Magnetization steps of spins 1 on an elongated triangular orthobicupola

All 18 sites have spin s = 1. H = Σ J Sᵢ·Sⱼ over 36 bonds:
J = 1 on the path 1–2–…–6, the path 7–8–…–12, 1–6, 1–7, 1–13, 2–8, 2–13, 3–9, 3–14, 4–10, 4–14, 5–11, 5–15, 6–12, 6–15, 7–12, 7–16, 8–16, 9–17, 10–17, 11–18, 12–18, 13–14, 13–15, 14–15, 16–17, 16–18, 17–18
Bound the lowest energy E(S) of each total spin. With M the total Sᶻ, which M are provably the ground state's in H − hM?

Bounds on E(S) are rounded outwards (lower ones down, upper ones up). Gaps come from the printed bounds.

The polarized state has E(18) = 36×1 = 36. A magnon Σ uᵢS⁻ᵢ lowers this by ε if εuᵢ = Σⱼ J sⱼ(uᵢ − uⱼ). Here Σⱼ J sⱼ is 4 on every site, which leads to ε(ε − 1)(ε − 3)(ε − 4)(ε − 5)(ε − 7)(ε³ − 11ε² + 36ε − 33)²(ε³ − 15ε² + 72ε − 109)² = 0. The largest ε is 7. With each spin split into 2s spins 1/2, magnons are bosons whose hard cores and SᶻSᶻ repulsion (J > 0) only raise the energy, so E(18 − k) ≥ 36 − 7k, and ε is the saturation field. A mode with this ε has u = 1 on {1,3,5,8,10,12} and −1 on {2,4,6,7,9,11}, and 0 elsewhere.

For S = 4, split H − 2M into solvable pieces, whose minima add up to a lower bound. S(A) sums the spins on the sites A, and a ⊗ b → c gives the sizes of two spins and of their sum. M′ is a piece's own M:
  0.5 S(1,2,13)² − M′ is least at spin 0: 0.5×0 − 1×0 = 0; likewise S(3,4,14)², S(5,6,15)², S(7,8,16)², S(9,10,17)² and S(11,12,18)²
  0.5 S(13,14,15)² − M′ is least at spin 0: 0.5×0 − 1×0 = 0; likewise S(16,17,18)²
  S(1,12)·S(6,7) − M′ is least at 2 ⊗ 2 → 0: −6 − 1×0 = −6; likewise S(2,9)·S(3,8) and S(4,11)·S(5,10)
The pieces' fields total 2×1 = 2 on every site. Subtract the squares' s(s+1) terms, 24. The sum is −3×6 − 24 = −42, so at M = S, E(S) ≥ −42 + 2S.

A moment bound minimizes ⟨H⟩ requiring only ⟨O†O⟩ ≥ 0 for spin polynomials O of a given degree, and that S² acts as S(S+1) in the moments used. From degree 2 it also uses two facts about a sector's lowest state: ⟨[H, Sᵢ·Sⱼ×Sₖ]⟩ = 0, and ⟨[O, [H, O]]⟩ ≥ 0 for O = Σ c Sᵢ·Sⱼ. At S = 4 the sizes are 18 (<0.1 s) and 1068 (8 s) moments. Certified bounds on E(S), with the pieces retuned for each S:
S | multiplets | magnons ≥ | pieces ≥ | degree 1 ≥ | degree 2 ≥ | trial ≤
17 | 17 | 29.000 | 29.000 | 8.099 | 28.687 | 29.000
16 | 153 | 22.000 | 22.000 | 1.866 | 21.837 | 22.331
15 | 951 | 15.000 | 15.000 | −4.001 | 15.422 | 16.095
14 | 4539 | 8.000 | 9.000 | −9.501 | 9.420 | 10.336
13 | 17,595 | 1.000 | 3.000 | −14.634 | 3.818 | 4.983
12 | 57,324 | −6.000 | −3.000 | −19.401 | −1.393 | −0.026
11 | 160,548 | −13.000 | −8.000 | −23.801 | −6.214 | −4.626
10 | 392,598 | −20.000 | −13.000 | −27.834 | −10.645 | −8.933
9 | 847,382 | −27.000 | −17.000 | −31.501 | −14.684 | −12.836
8 | 1,626,322 | −34.000 | −21.000 | −34.801 | −18.328 | −16.375
7 | 2,787,966 | −41.000 | −25.000 | −37.734 | −21.574 | −19.541
6 | 4,276,350 | −48.000 | −29.000 | −40.301 | −24.417 | −22.353
5 | 5,860,206 | −55.000 | −32.000 | −42.501 | −26.853 | −24.928
4 | 7,131,024 | −62.000 | −34.000 | −44.334 | −28.880 | −27.051
3 | 7,596,144 | −69.000 | −36.000 | −45.801 | −30.495 | −28.636
2 | 6,857,307 | −76.000 | −38.000 | −46.901 | −31.694 | −29.835
1 | 4,805,595 | −83.000 | −40.000 | −47.634 | −32.469 | −30.789
0 | 1,730,787 | −90.000 | −42.000 | −48.001 | −32.830 | −31.486

Relative to the spectrum's width, about 36 + 31.486 = 67.486, the worst gaps to the trial energies are 87% for magnons (at S = 0), 16% for pieces (at S = 0), 31% for degree 1 (at S = 17) and 3.1% for degree 2 (at S = 6).

M = S is lowest wherever its trial energy − hS is below the lower bound − hS′ of every other spin S′. That proves no step below saturation.